A moment hierarchy for V₁₉ as a ring of 19 with second-neighbour bonds

All 19 sites are V⁴⁺ (s = 1/2). H = Σ J Sᵢ·Sⱼ over 38 bonds (model values, cm⁻¹):
J = 120 on 1–3, 1–18, 2–4, 2–19, 3–5, 4–6, 5–7, 6–8, 7–9, 8–10, 9–11, 10–12, 11–13, 12–14, 13–15, 14–16, 15–17, 16–18, 17–19
J = 40 on the path 1–2–…–19, 1–19
It has 524,288 states and 38 site symmetries. Enclose its ground-state energy E₀.

Bounds are rounded outwards (lower ones down, upper ones up), and μ is rounded up. Gaps and percentages come from the printed bounds.

Luttinger–Tisza. The matrix J has det(x − J) = (x − 320)(x⁹ + 160x⁸ − 113600x⁷ − 17728000x⁶ + 3694080000x⁵ + 504729600000x⁴ − 43937792000000x³ − 4486266880000000x² + 122067353600000000x + 10310385664000000000)². Its lowest eigenvalue is about −243.33 (2-fold), so J + μ ⪰ 0 for μ = 243.4. Then H + ½Σ μSᵢ² is a sum of squares, and E₀ ≥ −½Σ μ s(s+1) = −½(19×243.4×0.75) ≥ −1734.3. With s² instead, unentangled states have ⟨H⟩ ≥ −578.1.

Or split H into solvable pieces and their symmetry images, and add up the minima. S(A) sums the spins on the sites A:
  50 S₁·S(3,18) ≥ −50×(1/2)×(1 + 1) = −50 [19 images]
  10 S(1,2,3)² ≥ 10×(1/2)×(3/2) = 7.5 [19 images]
Pairs in several pieces get their full J: 2×20 = 40 on 1–2; 2×50 + 20 = 120 on 1–3 (and pairs equivalent by symmetry). Subtract the squares' s(s+1) terms, 570×0.75 = 427.5. So E₀ ≥ −19×50 + 19×7.5 − 427.5 = −1235. Luttinger–Tisza's optimum would make 50 S₁·S(3,18) ≈ −74, below its minimum.

Singlets on 1–3, 2–4, 5–7, 6–8, 9–11, 10–12, 13–15, 14–16, 17–19 give E₀ ≤ −9×90 = −810.

Matrix-product states of spin 1/2 keeping 10, 30, 100 and 252 multiplets (2 s) certify E₀ ≤ −993.1, −1010.1, −1011.1 and −1011.1. From below, minimize ⟨H⟩ over moments that obey ⟨O†O⟩ ≥ 0 for O in a growing span of operators, and two commutator conditions that any ground state meets. Quadratics are Sᵢ·Sⱼ, Sᵢ×Sⱼ and the symmetric traceless tensors SᵢᵃSⱼᵇ. Gaps are relative to the best trial energy, −1011.1:
  the identity and the 19 spins, which is Luttinger–Tisza with the best μ (9 moments, <0.1 s): E₀ ≥ −1733.8, gap 71%
  + quadratics on the 38 bonds (78 moments, <0.1 s): E₀ ≥ −1061.4, gap 5.0%
  + quadratics on 76 pairs within distance 2 (210 moments, 0.2 s): E₀ ≥ −1049.9, gap 3.8%
  + quadratics on all 171 pairs (369 moments, 0.6 s): E₀ ≥ −1036.7, gap 2.5%
  + ⟨[H, Sᵢ·Sⱼ×Sₖ]⟩ = 0 (369 moments, 0.5 s): E₀ ≥ −1035.1, gap 2.4%
  + ⟨[O†, [H, O]]⟩ ≥ 0 (369 moments, 2 s): E₀ ≥ −1033.3, gap 2.2%
  + Sᵢ(Sⱼ·Sₖ) and Sᵢ·Sⱼ×Sₖ on connected sites (1173 moments, 4 s): E₀ ≥ −1025.8, gap 1.5%
So −53.99 ≤ E₀/19 ≤ −53.21. Entanglement gains at least −578.1 + 1011.1 = 433 cm⁻¹, and the enclosure's width, 14.7, is 3.4% of that.

The quadratics gain 697.1 in reaching −1036.7. That bound falls to −1041.3 (under 1% of the gain lost) without Sᵢ·Sⱼ, falls to −1045.6 (1% of the gain lost) without Sᵢ×Sⱼ and falls to −1039.3 (under 1% of the gain lost) without the tensors.

Uncertified mean ⟨Sᵢ·Sⱼ⟩ in the last relaxation (trial state in brackets), for 152 of the 171 pairs:
  distance 1: −0.027 (−0.025) on 19 pairs like 1–2, −0.441 (−0.435) on 19 pairs like 1–3
  distance 2: 0.040 (0.041) on 19 pairs like 1–4, 0.181 (0.177) on 19 pairs like 1–5
  distance 3: −0.055 (−0.050) on 19 pairs like 1–6, −0.149 (−0.140) on 19 pairs like 1–7
  distance 4: 0.063 (0.060) on 19 pairs like 1–8
  distance 5: −0.087 (−0.078) on 19 pairs like 1–10
The pieces' gap of 22% arises as the trial state's unrounded correlations give 50 S₁·S(3,18) ≈ −43.5 against −50 and 10 S(1,2,3)² ≈ 12.8 against 7.5.

With ⟨H⟩ at most the trial energy, quadratics and commutators certify that in any ground state ⟨Sᵢ·Sⱼ⟩, averaged over the 19 pairs like 1–2, is in [−0.066, −0.003], out of [−0.75, 0.25]. Likewise S(S+1) ≤ 2, so the total spin is 1/2.